An off-centre donor in a parabolic well and a parallel magnetic field

The confinement has ω_x = 0.5, and B = 1 lies along z. In effective atomic units and without spin, H = ½(p + A)² + 0.125(x − 0.5)² − 1/r, with A = (0, x, 0). Enclose E, the lowest level with odd parity under z → −z, in the 3D continuum.

Bounds, including intermediate ones, are rounded outwards (lower ones down, upper ones up). Gaps and percentages come from the printed numbers.

Expanded, H = H₀ − 1/r with H₀ = ½p² + 0.625x² − 0.125x + x p_y + 0.03125. Its normal modes have Ω⁴ − 1.25Ω² = 0, or Ω = 0 and 1.118, and motion along z is free. So its spectrum in the sector starts at E₀ ≈ 0.5590.

By the diamagnetic inequality in the half-space z > 0, 0.245(p + A)² − 1/r ≥ −0.125/0.49. The rest of H is at least 0.3112, so E ≥ 0.0560. Giving 0.08p² to the attraction puts its level n = 2 at −0.125/0.16. Then H₀ − 0.08p² has Ω⁴ − 1.05Ω² = 0, or Ω = 0 and 1.0247; and a classical minimum of −0.1, so it's at least 0.4123. Together, E ≥ −0.3690. From above, the trial function r e^(−λr) with nℓ, m = 2p, 0 has ⟨H⟩ = 0.5λ² − 0.5λ + 0.03125 + 0.9375/λ², and λ = 1.3 gives E ≤ 0.7810.

To prove E ≥ ε, show that H − ε has no negative eigenvalue. For a share t of the kinetic energy, write H − ε = [t(p² + λ²)/2 − 1/r] + W. The bracket is diagonal in the Sturmians, which are Coulomb functions with the common exponent λ and ⟨1/r⟩ = 1. Its entries are tλn − 1, with n = radial nodes + ℓ + 1, so only the first few are negative. If W ≥ 0, then W ≥ WP(PWP)⁻¹PW for any projector P (Aronszajn), and with P on a few Sturmians that leaves a finite matrix. For one function φ, with w = ⟨s, Wφ⟩ on each Sturmian s, the determinant changes sign, so that one negative eigenvalue is lifted, if ⟨φ, Wφ⟩ + Σw²/(tλn − 1) < 0. Sturmians left out of a table have w = 0.

Take t = 0.17, λ = 2.2 and ε = −0.05. Then H₀ − 0.085p² has Ω⁴ − 1.0375Ω² = 0, or Ω = 0 and 1.01858; and a classical minimum of −17/120, so it's at least 0.36762. That is at least ε + tλ²/2 = 0.3614, so W ≥ 0. For the single Sturmian φ with nℓ, m = 2p, 0,
  Wφ = [3.652/r − 2.33875 + 0.625x² − 0.125x + x p_y]φ.
The table has each operator's element between s and φ at λ = 1. By scaling, w is their sum with the weights −2.33875/2.2 ≈ −1.0631, 0.625/2.2³ ≈ 0.058696, −0.125/2.2² ≈ −0.025826 and 1/2.2 ≈ 0.45455, plus 3.652 for s = φ.
s (nℓ, m) | overlap | x² | x | x p_y | w | tλn − 1 | w²/(tλn − 1)
2p, 0 | 2 | 3 | 0 | 0 | 1.702 | −0.252 | −11.50
3p, 0 | −1 | −9/2 | 0 | 0 | 0.7990 | 0.122 | 5.233
3d, 1 | 0 | 0 | −3√2/2 | 0 | 0.05479 | 0.122 | 0.02461
3d, −1 | 0 | 0 | 3√2/2 | 0 | −0.05479 | 0.122 | 0.02461
4p, 0 | 0 | 9√10/10 | 0 | 0 | 0.1671 | 0.496 | 0.05630
4d, 1 | 0 | 0 | √3/2 | 0 | −0.02237 | 0.496 | 0.0010
4d, −1 | 0 | 0 | −√3/2 | 0 | 0.02237 | 0.496 | 0.0010
4f, 2 | 0 | 2√3 | 0 | √3/2 | 0.5970 | 0.496 | 0.7186
4f, 0 | 0 | −6√10/5 | 0 | 0 | −0.2227 | 0.496 | 0.09999
4f, −2 | 0 | 2√3 | 0 | −√3/2 | −0.1903 | 0.496 | 0.07301
5p, 0 | 0 | −3√5/10 | 0 | 0 | −0.03937 | 0.87 | 0.0018
5f, 2 | 0 | −√6/2 | 0 | 0 | −0.07189 | 0.87 | 0.0059
5f, 0 | 0 | 3√5/5 | 0 | 0 | 0.07875 | 0.87 | 0.0071
5f, −2 | 0 | −√6/2 | 0 | 0 | −0.07189 | 0.87 | 0.0059
The last column and ⟨φ, Wφ⟩ = 1.702 add up to −3.5 < 0. That lifts the bracket's only negative entry, so E ≥ −0.05.

Now P takes all Sturmians with n ≤ N. The upper bound is Rayleigh–Ritz's in the same shells, with its own λ, and both are checked in interval arithmetic.
N | functions | λ | t | lower | upper | gap/binding | seconds, given λ
2 | 1 | 2.3 | 0.16 | −0.02 | 0.79 | 3.5 | 0.02
3 | 4 | 2.4 | 0.13 | 0.10 | 0.72 | 2.7 | 0.02
4 | 10 | 2 | 0.14 | 0.17 | 0.48 | 1.4 | 0.02
6 | 35 | 2 | 0.12 | 0.234 | 0.389 | 0.68 | 0.04
8 | 84 | 2.5 | 0.079 | 0.271 | 0.353 | 0.36 | 0.07
11 | 220 | 2 | 0.1 | 0.298 | 0.337 | 0.17 | 0.3
15 | 560 | 2.5 | 0.066 | 0.319 | 0.330 | 0.048 | 1
With E₀ ≈ 0.55902, the binding energy obeys 0.229 ≤ E₀ − E ≤ 0.241, and relative gaps use its lower end. The earlier lower bounds fall short of the best upper one by 120% (diamagnetic inequality), 305% (shared kinetic energy) and 166% (one-function projection).

Keeping only the lowest angular momenta, at N = 11 and the same λ, with t searched afresh:
max ℓ | its weight in ψ at N = 15 (uncertified) | lower | upper
1 | 0.5933 | 0.02 | 0.71
2 | 0.1015 | 0.06 | 0.70
3 | 0.1873 | 0.19 | 0.46
4 | 0.0369 | 0.19 | 0.45
5 | 0.0494 | 0.246 | 0.378

The best Ritz function's moments (uncertified), with the first trial's in brackets, are ⟨1/r⟩ ≈ 0.405 (0.650), ⟨x²⟩ ≈ 0.698 (0.888), ⟨y²⟩ ≈ 1.46 (0.888), ⟨z²⟩ ≈ 8.56 (2.66), ⟨x⟩ ≈ 0.387 (0) and ⟨L_z⟩ ≈ 0.0879 (0).

Other levels, bounded the same way:
sector | level | lower | upper | level − E ≥ | ≤
even in z | 1 | −0.24881 | −0.24864 | −0.57881 | −0.56764